Temple's bound for He₂H₆⁹⁺ as a piece of the triangular lattice

Nuclei 1–8, of charges 1, 1, 1, 2, 2, 1, 1, 1, are fixed in the xy plane at (0,2), (1,1), (1,3), (2,0), (2,4), (3,1), (3,3) and (4,2), with x in units of 0.4 and y in units of 0.4√3. An electron in ℝ³, at distances r₁, …, r₈ from them, has H = −½Δ − 1/r₁ − 1/r₂ − 1/r₃ − 2/r₄ − 2/r₅ − 1/r₆ − 1/r₇ − 1/r₈ in atomic units. We enclose its ground energy E from a trial function's mean ⟨H⟩ and variance σ².

Bounds are rounded outwards (lower ones down, upper ones up), and gaps come from the printed numbers. Each basis's ⟨H⟩ and Eckart's numerator are rounded up, and ρ and Eckart's denominator down.

The point group D₂h makes the sites within {1,8}, {2,3,6,7} and {4,5} equivalent. The distances, which the sums use unrounded, are
site | to 1 | to 2 | to 3 | to 4 | to 5 | to 6 | to 7 | to 8 | others' charge/distance, summed | ⟨H⟩ in its 1s orbital
1 | 0 | 0.8 | 0.8 | 1.6 | 1.6 | 1.39 | 1.39 | 1.6 | 7.07 | −6.11
2 | 0.8 | 0 | 1.39 | 0.8 | 2.12 | 0.8 | 1.6 | 1.39 | 8.01 | −6.37
4 | 1.6 | 0.8 | 2.12 | 0 | 2.77 | 0.8 | 2.12 | 1.6 | 5.42 | −7.14

The ground state has no node, so the group leaves it unchanged, and all trial functions below are invariant too. If ρ is at most the next level of that symmetry, then ⟨(H−E)(H−ρ)⟩ ≥ 0, so E ≥ ⟨H⟩ − σ²/(ρ − ⟨H⟩) once ⟨H⟩ < ρ. Birman–Schwinger with N Sturmian shells on each of the 8 sites and a bounded tail certifies these floors under the first three such levels:
N | lowest | second | third | time
2 | −11.4 | −9.44 | −7.91 | 20 ms
4 | −8.83 | −7.09 | −4.66 | 20 ms
6 | −8.61 | −6.52 | −4.45 | 40 ms
8 | −8.58 | −6.39 | −4.42 | 90 ms
12 | −8.57 | −6.34 | −4.42 | 0.6 s
15 | −8.560 | −6.321 | −4.412 | 3.1 s
So take ρ = −6.33.

As a first trial function u, add up
−2e^(−0.4rᵢ²) + 3e^(−2rᵢ²) + 3e^(−12rᵢ²) for i = 1,8;
2e^(−0.4rᵢ²) + 10e^(−2rᵢ²) + 3e^(−12rᵢ²) for i = 2,3,6,7;
−2e^(−0.4rᵢ²) + 5e^(−2rᵢ²) + 8e^(−12rᵢ²) for i = 4,5.
With T = −½Δ and V = T − H, normalized u has ⟨T⟩ = 2.00, ⟨V⟩ = 10.45, ‖Tu‖² = 11.66, 2⟨Tu,Vu⟩ = 55.53 and ⟨V²⟩ = 118.42. So ⟨H⟩ is in [−8.45, −8.44] and σ² = ‖Hu‖² − ⟨H⟩² ≈ 11.66 − 55.53 + 118.42 − 71.37, from unrounded integrals, is at most 3.18, which gives E ≥ −8.45 − 3.18/2.11 ≥ −9.96.

Now give each site Gaussians with exponents 0.1×2.5ʲ, j = 0–31 for s, 1–10 for p, 1–6 for d and 2–4 for f, and keep their combinations of that symmetry; the interval integrals take 18 s. Temple uses the Ritz vector, and Lehmann's bound is Temple's maximized over the basis, which grows in j or in angular momentum, whichever gives the smaller σ². The split is the percentage of σ² within 0.06 of a site, from 0.06 to 0.6, and beyond 0.6 (uncertified).
basis | size | ⟨H⟩ | σ² ≤ | split | Temple | Lehmann | its gap/(−E)
s, j≤3 | 12 | −8.383 | 3.65 | 35/52/13 | −10.17 | −9.80 | 17%
s, j≤6 | 21 | −8.493 | 2.12 | 67/23/10 | −9.48 | −9.21 | 8.4%
s, j≤10 | 33 | −8.495 | 0.820 | 37/39/24 | −8.88 | −8.84 | 4.0%
sp, j≤10 | 73 | −8.5542 | 0.324 | 91/5/4 | −8.700 | −8.644 | 1.0%
sp, j≤15 | 88 | −8.5542 | 0.0595 | 52/24/24 | −8.581 | −8.580 | 0.30%
sp, j≤20 | 103 | −8.5542 | 0.0322 | 11/45/44 | −8.569 | −8.567 | 0.15%
spd, j≤20 | 145 | −8.55591 | 0.00538 | 60/23/17 | −8.5584 | −8.5580 | 0.024%
spd, j≤25 | 160 | −8.555916 | 0.00255 | 15/48/37 | −8.55707 | −8.55678 | 0.010%
spdf, j≤25 | 184 | −8.555971 | 0.000623 | 54/29/17 | −8.55626 | −8.55622 | 0.0029%
spdf, j≤31 | 202 | −8.555971 | 0.000333 | 14/55/31 | −8.55613 | −8.55609 | 0.0014%
In the last row Temple's bound is 0.000333/2.23 ≈ 0.00015 under ⟨H⟩, and beats the Sturmian floor −8.560.

Raising the top exponent from 954 to 93132 divides σ² by 5.4 and lifts Temple's bound by 0.12, while the unrounded ⟨H⟩ moves by 1×10⁻⁵. A missing cusp costs variance in proportion to (charge × ψ)² at the site. The best ψ has |ψ| = 0.41 at {1,8}, |ψ| = 0.62 at {2,3,6,7} and |ψ| = 0.65 at {4,5}, which, counting every site, predicts shares of 7%, 29% and 64% (rounded to total 100%); within 0.06 of the sites, the row sp, j≤10 has 6%, 30% and 64%. In the row sp, j≤10, Lehmann's vector cuts Temple's error, measured from −8.555971, 1.6-fold although only 87% of it is the wanted state; 13% is the last row's second Ritz state, at −6.31.

Leaving out some of the 202 functions moves the two unrounded bounds as follows:
left out | ⟨H⟩ rises by | Lehmann falls by
j>10 | 1.2×10⁻⁵ | 0.066
exponents up to 0.25 | 3.6×10⁻⁶ | 2.1×10⁻⁵
p | 0.00058 | 0.013
d | 0.0012 | 0.0062
f | 5.5×10⁻⁵ | 0.00056
those on {1,8} | 0.0034 | 0.013
those on {2,3,6,7} | 0.021 | 0.49
those on {4,5} | 0.025 | 0.013

The second level's floor from N = 2, −9.44, is under E itself and can't serve as ρ. With ρ = −7.09 from N = 4, Temple's last gap would be 0.00023 in place of 0.00015. Ignoring symmetry, ρ couldn't exceed the first excited level, about −7.808 (uncertified), which would widen the gap at least 2.9-fold. Lehmann's method with two levels under ρ = −4.42 gives E ≥ −8.55604. Its floor for the second level of this symmetry, with the second Ritz value, puts that level in [−6.30893, −6.30877], which is [2.24704, 2.24727] above E. By Eckart's inequality, at most (⟨H⟩ − E)/(ρ − E) ≤ 6.9×10⁻⁵/2.22 ≤ 3.2×10⁻⁵ of the last Ritz vector's squared norm lies outside the true state. Altogether −8.55604 ≤ E ≤ −8.555971.